Ground-state phase diagram of the 3-state Potts model on the chain

The infinite chain has a site at every integer x, and R is the distance between two sites. Each site has one of 3 colours s, and H = Σ J δ(sᵢ, sⱼ), counting each pair once, with couplings labelled by symmetry class.

class | R² | example | pairs per site
1 | 1 | 0 to 1 | 1
4 | 16 | −3 to 1 | 1
5 | 25 | −4 to 1 | 1

Bound the ground-state energy per site, E₀, for all real J₁, J₄ and J₅.

With spatial averages P = ⟨δ(sᵢ, sⱼ)⟩, the energy per site is E = J₁P₁ + J₄P₄ + J₅P₅. An inequality that holds in every state of a small cluster can be averaged over all the cluster's symmetry images. That makes it a linear constraint on these moments in any configuration, periodic or not. Below, a, b, c, … are the values on a cluster's sites, in order, and brackets give the classes of their pairs.

On the straight row a at −4, b at 0, c at 1 [bc in class 1; ab in 4; ac in 5], weights 1, −1, 1 give ⟨Σ N²⟩ = 3 − 2P₁ − 2P₄ + 2P₅ ≥ 1, or L₁ = 1 − P₁ − P₄ + P₅ ≥ 0. Here N is the total weight of the sites of one colour, and 3 integers with a given sum have the least Σ N² when as equal as possible.
On the sites of L₁, weights 1, 1, −1 give ⟨Σ N²⟩ = 3 − 2P₁ + 2P₄ − 2P₅ ≥ 1, or L₂ = 1 − P₁ + P₄ − P₅ ≥ 0.
On the sites of L₁, weights −1, 1, 1 give ⟨Σ N²⟩ = 3 + 2P₁ − 2P₄ − 2P₅ ≥ 1, or L₃ = 1 + P₁ − P₄ − P₅ ≥ 0.
On the straight row a at 3, b at 2, c at 1, d at 0, e at −1 [ab, bc, cd, de in 1; ea in 4], one of a = b, b = c, c = d, d = e, e ≠ a must fail. Their failure rates obey 4(1 − P₁) + (P₄) ≥ 1, or L₄ = 3 − 4P₁ + P₄ ≥ 0.

These, with the obvious P₁ ≥ 0, P₄ ≥ 0 and P₅ ≥ 0, enclose a polytope with 7 vertices. As E is linear, its least value at a vertex bounds E₀ from below.

vertex | k with Lₖ = 0 | P₁ | P₄ | P₅ | E
I | 1, 2, 3, 4 | 1 | 1 | 1 | J₁ + J₄ + J₅
II | 1, 3 | 0 | 1 | 0 | J₄
III | – | 0 | 0 | 0 | 0
IV | 2, 3 | 0 | 0 | 1 | J₅
V | 2, 4 | 3/4 | 0 | 1/4 | (3J₁ + J₅)/4
VI | 1, 4 | 4/5 | 1/5 | 0 | (4J₁ + J₄)/5
VII | 4 | 3/4 | 0 | 0 | 3J₁/4

Periodic structures realize these:
I: colour 1 everywhere.
II: colour 1 where x ≡ 0 mod 2; otherwise colour 2 (2-site cell).
III: colour 1 where x ≡ 0 mod 3; colour 2 for 1; otherwise colour 3 (3-site cell).
IV: colour 1 where x ≡ 0 mod 5; colour 2 for 2, 4; otherwise colour 3 (5-site cell).
V: colour 1 where x ≡ 0, 1, 2, 3 mod 8; otherwise colour 2 (8-site cell).
VI: colour 1 where x ≡ 0, 1, 2, 3, 4 mod 10; otherwise colour 2 (10-site cell).
VII: colour 1 where x ≡ 0, 1, 2, 3 mod 12; colour 2 for 4, 5, 6, 7; otherwise colour 3 (12-site cell).

As all 7 are realized, the bound is always exact. A realized vertex is a ground state wherever no adjacent vertex (in brackets) is lower:
I: J₁ + J₅ ≤ 0 (II), J₁ + J₄ ≤ 0 (IV), J₁ + 4J₄ + 3J₅ ≤ 0 (V), J₁ + 4J₄ + 5J₅ ≤ 0 (VI).
II: J₁ + J₅ ≥ 0 (I), J₄ ≤ 0 (III), J₅ ≥ J₄ (IV), J₁ ≥ J₄ (VI).
III: J₄ ≥ 0 (II), J₅ ≥ 0 (IV), J₁ ≥ 0 (VII).
IV: J₁ + J₄ ≥ 0 (I), J₄ ≥ J₅ (II), J₅ ≤ 0 (III), J₁ ≥ J₅ (V).
V: J₁ + 4J₄ + 3J₅ ≥ 0 (I), J₅ ≥ J₁ (IV), J₅ ≤ 0 (VII).
VI: J₁ + 4J₄ + 5J₅ ≥ 0 (I), J₄ ≥ J₁ (II), J₁ + 4J₄ ≤ 0 (VII).
VII: J₁ ≤ 0 (III), J₅ ≥ 0 (V), J₁ + 4J₄ ≥ 0 (VI).

The last table starts from the box in which each moment has its own range, and admits the Lₖ by cluster size. It counts the region's vertices and those that a structure realizes. The searches whose results were kept took under 0.01 s, with candidate clusters and inequalities already listed.

inequalities | vertices | realized | relative volume
none | 8 | 4 | 2.08
up to 3 sites | 5 | 4 | 1.04
up to 5 sites | 7 | 7 | 1.00